Three proposed lower bounds for 6 electrons (4 up, 2 down) in a 3D trap

In the 3D continuum and in oscillator units, 6 electrons (4 up, 2 down) have H = Σ (pᵢ² + rᵢ²)/2 + Σ 3/rᵢⱼ, with 15 pairs. E is the lowest energy.
Test these claims.
(a) Add a neutralizing ball of radius 3.0. The field's energy is positive, so Σ 1/rᵢⱼ ≥ 0.9·6²/3.0 − Σ rᵢⱼ²/(2·3.0³), and E ≥ 3/2 + (23/2)·√(1 − 18/3.0³) + 97.2/3.0.
(b) Use 1/r ≥ 3/(2·3.0) − r²/(2·3.0³). An antisymmetric state of 6 fermions needs 7 quanta, so E ≥ 3/2 + (29/2)·√(1 − 18/3.0³) + 67.5/3.0.
(c) The ground state without repulsion, at 13, has a mean rᵢⱼ² of 4.6. By Jensen's inequality E ≥ 13 + 45/√4.6.

Final and intermediate bounds are rounded outwards (lower ones down, upper ones up) unless marked otherwise, with their coefficients rounded in the safe direction. The gap comes from the printed bounds.

1. A determinant. Fill the unit oscillator's orbitals, labelled by Cartesian quanta: (0,0,0) (1,0,0) (0,1,0) (0,0,1) for spin up; (0,0,0) (0,1,0) for spin down. The pair distribution follows from the form factors ⟨a|e^(ik·r)|b⟩, quoted without e^(−x/2), where x = k²/2. Each mode contributes the Laguerre polynomial Lₙ(y) on the diagonal, and the squared modulus (m!/n!)y^(n−m)[Lₘ^(n−m)(y)]² between m < n quanta, with y half the square of that component of k. The squared form factors between different orbitals average to x/3 for (0,0,0)(1,0,0), (0,0,0)(0,1,0), (0,0,0)(0,0,1); x²/15 for (1,0,0)(0,1,0), (1,0,0)(0,0,1), (0,1,0)(0,0,1).
Averaged over directions, the square of the diagonal form factors' sum is 36 − 16x + 28x²/15.
Exchange removes the sum of all squared moduli, 4 + x² (spin up) and 2 + x²/5 (spin down).
Halving the rest, Σ⟨e^(ik·rᵢⱼ)⟩ = (15 − 8x + x²/3)e^(−x). By Fourier transformation, xʲe^(−x) adds to ⟨rˢ⟩ the Gaussian's value times (−s/2)(1 − s/2)…(j − 1 − s/2).
In Σ⟨1/rᵢⱼ⟩ the powers of x count as 1, 1/2, 3/4 times √(2/π), which gives (15 − 4 + 1/4)·√(2/π) ≤ 8.9763.
No particle can lose a quantum, so the centre of mass is in its ground state, and the relative motion has the oscillator energy 4 + 15/2 = 23/2, half of it kinetic.

2. The upper bound. Stretching only the relative coordinates by t gives ⟨H⟩ ≤ 3/2 + 23/(4t²) + 23t²/4 + 26.929/t. At t = 1.45, E ≤ 34.90.

3. A bound that holds. 1/r is convex in r², so 1/r ≥ 3/(2d) − r²/(2d³) for any d > 0, which leaves a solvable oscillator. The sum of rᵢⱼ² is the particle number times the sum of squared distances from the centre of mass, so only the relative modes soften, to a frequency Ω. Here Ω² = 1 − 18/d³ and the constant is 67.5/d. Filling shells, the relative modes give at least (23/2)Ω. At and near the optimized d:
d = 2.9: Ω = √(1 − 18/2.9³) ≥ 0.5118 and E ≥ 3/2 + (23/2)·0.5118 + 67.5/2.9 ≥ 30.66
d = 3.7: Ω = √(1 − 18/3.7³) ≥ 0.8028 and E ≥ 3/2 + (23/2)·0.8028 + 67.5/3.7 ≥ 28.97

4. The claims.
(a) comes to 40.53 (rounded down), and is false: the trial state lies at least 5.63 below it. The field's energy includes each electron's own, which has to be made finite by smearing and then subtracted. With balls, that takes off at least 0.9·6^(4/3)/3.0.
(b) comes to about 32.37, which the bounds here don't decide. The argument fails. The spatial function is antisymmetric only within the 4 up and the 2 down, which needs four quanta.
(c) comes to about 33.98, which the bounds here don't decide. The argument fails. Jensen's inequality needs the mean rᵢⱼ² of the interacting state, which is free to expand.

Result: 30.66 ≤ E ≤ 34.90. The gap is 19.4% of the trial energy's rise above the free level, 34.90 − 13 = 21.9.